Order of two Bloch levels at L in a face-centred cubic lattice with space group Fm3̄m

A particle in the infinite continuum has H = −∇² + V, with

V = 1.5 C₁ + 0.6 C₂ + 3 C₃
C₁ = cos 2x + cos 2y + cos 2z
C₂ = cos(2x + 2y) + cos(2x − 2y) + cyclic
C₃ = cos 3x cos y cos z + cyclic

Lengths are in units of a/2π and energies of (2πħ/a)²/2m, for a cube of side a. Reciprocal vectors G = (h, j, l) have integer entries that are all even or all odd, and |G|² = h² + j² + l².

At Bloch vector k = (1/2, 1/2, 1/2), sector A is even under (x, y, z) → (z, y, x), and odd under (−x, −z, −y). Sector B is even under (z, y, x) and (−x, −z, −y). Bound their lowest levels, E_A and E_B, and Δ = E_B − E_A. “+ cyclic” adds the two images, under x → y → z → x, of all the terms before it in its sum.

Bounds are rounded outwards (lower ones down, upper ones up), and each term in a sum's upper bound is rounded up. Percentages, and bounds on Δ for this V, come from the printed numbers.

Term by term V ≥ −(1.5×3 + 0.6×6 + 3×3) = −17.1, and subdividing the cell proves V ≥ v = −4.02.

Sector A has symmetrized waves of kinetic energy 0.75, 2.75, 4.75, …, of which ten are needed.

function | kinetic energy t | mean square
f₁ = sin(x/2 + y/2 + z/2) | 0.75 | 1/2
f₂ = sin(3x/2 − y/2 − z/2) + cyclic | 2.75 | 3/2
f₃ = sin(3x/2 + 3y/2 − z/2) + cyclic | 4.75 | 3/2
f₄ = sin(5x/2 + y/2 + z/2) + cyclic | 6.75 | 3/2
f₅ = sin(5x/2 − 3y/2 + z/2) + sin(5x/2 + y/2 − 3z/2) + cyclic | 8.75 | 3
f₆ = sin(5x/2 − 3y/2 − 3z/2) + cyclic | 10.75 | 3/2
f₇ = sin(7x/2 − y/2 − z/2) + cyclic | 12.75 | 3/2
f₈ = sin(5x/2 + 5y/2 + z/2) + cyclic | 12.75 | 3/2
f₉ = sin(7x/2 + 3y/2 − z/2) + sin(7x/2 − y/2 + 3z/2) + cyclic | 14.75 | 3
f₁₀ = sin(7x/2 + 3y/2 + 3z/2) + cyclic | 16.75 | 3/2

C₁f₁ = −(1/2) f₂ + (1/2) f₄
C₂f₁ = −(1/2) f₃ + (1/2) f₅ + (1/2) f₈
C₃f₁ = −(1/8) f₄ − (1/8) f₅ − (1/8) f₆ + (1/8) f₇ + (1/8) f₉ + (1/8) f₁₀
Vf₁ = −0.75 f₂ − 0.3 f₃ + 0.375 f₄ − 0.075 f₅ − 0.375 f₆ + 0.375 f₇ + 0.3 f₈ + 0.375 f₉ + 0.375 f₁₀

So f₁ has energy θ = 0.75, and squared couplings (after normalization) w₂ = 0.75²×3 = 1.6875, w₃ = 0.3²×3 = 0.27, w₄ = 0.375²×3 = 0.421875, w₅ = 0.075²×6 = 0.03375, w₆ = 0.375²×3 = 0.421875, w₇ = 0.375²×3 = 0.421875, w₈ = 0.3²×3 = 0.27, w₉ = 0.375²×6 = 0.84375 and w₁₀ = 0.375²×3 = 0.421875. W = V − v is nonnegative with mean 4.02 in f₁, so Cauchy–Schwarz gives W ≥ |Wf₁⟩⟨Wf₁|/⟨f₁, Wf₁⟩ (Aronszajn). This rank-one term lifts the lowest level of −∇² + v from −3.27 to at least E, for any E between that and the next level, −1.27, at which Σ w/(t + v − E) ≤ 4.02²/(E + 3.27) − 4.02. At E = −1.6 the left side is 1.6875/0.33 + 0.27/2.33 + 0.421875/4.33 + 0.03375/6.33 + 0.421875/8.33 + 0.691875/10.33 + 0.84375/12.33 + 0.421875/14.33 ≤ 5.114 + 0.116 + 0.098 + 0.006 + 0.051 + 0.067 + 0.069 + 0.030 = 5.551 and the right is at least 5.656, so E_A ≥ −1.6. V averages 0.225 in f₂, so f₁ + u f₂ has energy (0.75 − 4.5 u + 8.925 u²)/(1 + 3 u²), and u = 0.27 gives E_A ≤ 0.16.

Sector B starts at t = 0.75, 2.75, 4.75, …, of which ten are needed.

function | t | mean square
g₁ = cos(x/2 + y/2 + z/2) | 0.75 | 1/2
g₂ = cos(3x/2 − y/2 − z/2) + cyclic | 2.75 | 3/2
g₃ = cos(3x/2 + 3y/2 − z/2) + cyclic | 4.75 | 3/2
g₄ = cos(5x/2 + y/2 + z/2) + cyclic | 6.75 | 3/2
g₅ = cos(5x/2 − 3y/2 + z/2) + cos(5x/2 + y/2 − 3z/2) + cyclic | 8.75 | 3
g₆ = cos(5x/2 − 3y/2 − 3z/2) + cyclic | 10.75 | 3/2
g₇ = cos(7x/2 − y/2 − z/2) + cyclic | 12.75 | 3/2
g₈ = cos(5x/2 + 5y/2 + z/2) + cyclic | 12.75 | 3/2
g₉ = cos(7x/2 + 3y/2 − z/2) + cos(7x/2 − y/2 + 3z/2) + cyclic | 14.75 | 3
g₁₀ = cos(7x/2 + 3y/2 + 3z/2) + cyclic | 16.75 | 3/2

C₁g₁ = (1/2) g₂ + (1/2) g₄
C₂g₁ = (1/2) g₃ + (1/2) g₅ + (1/2) g₈
C₃g₁ = (1/8) g₄ + (1/8) g₅ + (1/8) g₆ + (1/8) g₇ + (1/8) g₉ + (1/8) g₁₀
Vg₁ = 0.75 g₂ + 0.3 g₃ + 1.125 g₄ + 0.675 g₅ + 0.375 g₆ + 0.375 g₇ + 0.3 g₈ + 0.375 g₉ + 0.375 g₁₀

Here θ = 0.75, and w₂ = 0.75²×3 = 1.6875, w₃ = 0.3²×3 = 0.27, w₄ = 1.125²×3 = 3.796875, w₅ = 0.675²×6 = 2.73375, w₆ = 0.375²×3 = 0.421875, w₇ = 0.375²×3 = 0.421875, w₈ = 0.3²×3 = 0.27, w₉ = 0.375²×6 = 0.84375 and w₁₀ = 0.375²×3 = 0.421875. Now W has mean 4.02, and E = −1.66 lies between −3.27 and −1.27. The sum is 1.6875/0.39 + 0.27/2.39 + 3.796875/4.39 + 2.73375/6.39 + 0.421875/8.39 + 0.691875/10.39 + 0.84375/12.39 + 0.421875/14.39 ≤ 4.327 + 0.113 + 0.865 + 0.428 + 0.051 + 0.067 + 0.069 + 0.030 = 5.950, against 4.02²/1.61 − 4.02 ≥ 6.017, so E_B ≥ −1.66. V averages 0.975 in g₂, so g₁ + u g₂ has energy (0.75 + 4.5 u + 11.175 u²)/(1 + 3 u²), and u = −0.22 gives E_B ≤ 0.27.

So far −1.82 ≤ Δ ≤ 1.87, which leaves the order open. Now let P project on a sector's n functions of least kinetic energy, listed above or not. Ritz's upper bound ignores the rest. Schur's lower bound keeps the couplings to them, but lowers V to −4.02 among them. Aronszajn's lowers W = V + 4.02 ≥ 0 to WP(PWP)⁻¹PW, and also bounds the second level, which Temple's inequality needs.

sector | n | Ritz (upper) | Schur | Aronszajn | Temple | (upper − best lower)/splitting | time
A | 1 | 0.75 | −2.00 | −1.60 | no bound | 2906% | 4 ms
A | 3 | 0.15 | −0.36 | −0.28 | −1.71 | 532% | 5 ms
A | 7 | 0.01 | −0.20 | −0.17 | −0.75 | 223% | 5 ms
A | 16 | −0.1114 | −0.1190 | −0.1187 | −0.1733 | 9.0% | 6 ms
A | 39 | −0.117387 | −0.117480 | −0.117478 | −0.118845 | 0.11% | 10 ms
A | 86 | −0.11747064 | −0.11747081 | −0.11747082 | −0.11747532 | 0.00021% | 21 ms
B | 1 | 0.75 | −2.31 | −1.66 | no bound | 2980% | 5 ms
B | 3 | 0.25 | −1.00 | −0.53 | −3.06 | 964% | 5 ms
B | 7 | −0.119 | −0.226 | −0.218 | −0.788 | 122% | 5 ms
B | 16 | −0.188 | −0.202 | −0.201 | −0.310 | 16% | 6 ms
B | 39 | −0.19823 | −0.19837 | −0.19837 | −0.20107 | 0.17% | 9 ms
B | 86 | −0.19835062 | −0.19835083 | −0.19835084 | −0.19835846 | 0.00026% | 21 ms

Hence −0.08088019 ≤ Δ ≤ −0.08087981, and B is lower. Among all the levels at this k (uncertified), E_A is band 2 and E_B is band 1.

First-order perturbation theory gives Δ = 0, missing the splitting. Second order gives 0.75 − 1.6875/2 − 0.27/4 − 0.421875/6 − 0.03375/8 − 0.421875/10 − 0.691875/12 − 0.84375/14 − 0.421875/16 ≈ −0.4223 for A, which is provably too low, by about 377% of |Δ|. For B it gives 0.75 − 1.6875/2 − 0.27/4 − 3.796875/6 − 2.73375/8 − 0.421875/10 − 0.691875/12 − 0.84375/14 − 0.421875/16 ≈ −1.3223, which is provably too low, by about 1390% of |Δ|.

By Hellmann–Feynman, ⟨C⟩ is a level's slope in that term's amplitude. Every term has mean 0 in f₁ and g₁. The means in the converged states are uncertified, and the last column is proved.

term | mean in state A | in state B | Δ without the term
C₁ | −0.74 | −0.66 | [−0.168, −0.167]
C₂ | 0.07 | −0.02 | [−0.0286, −0.0285]
C₃ | −0.12 | −0.15 | [−0.000001, 0.000001]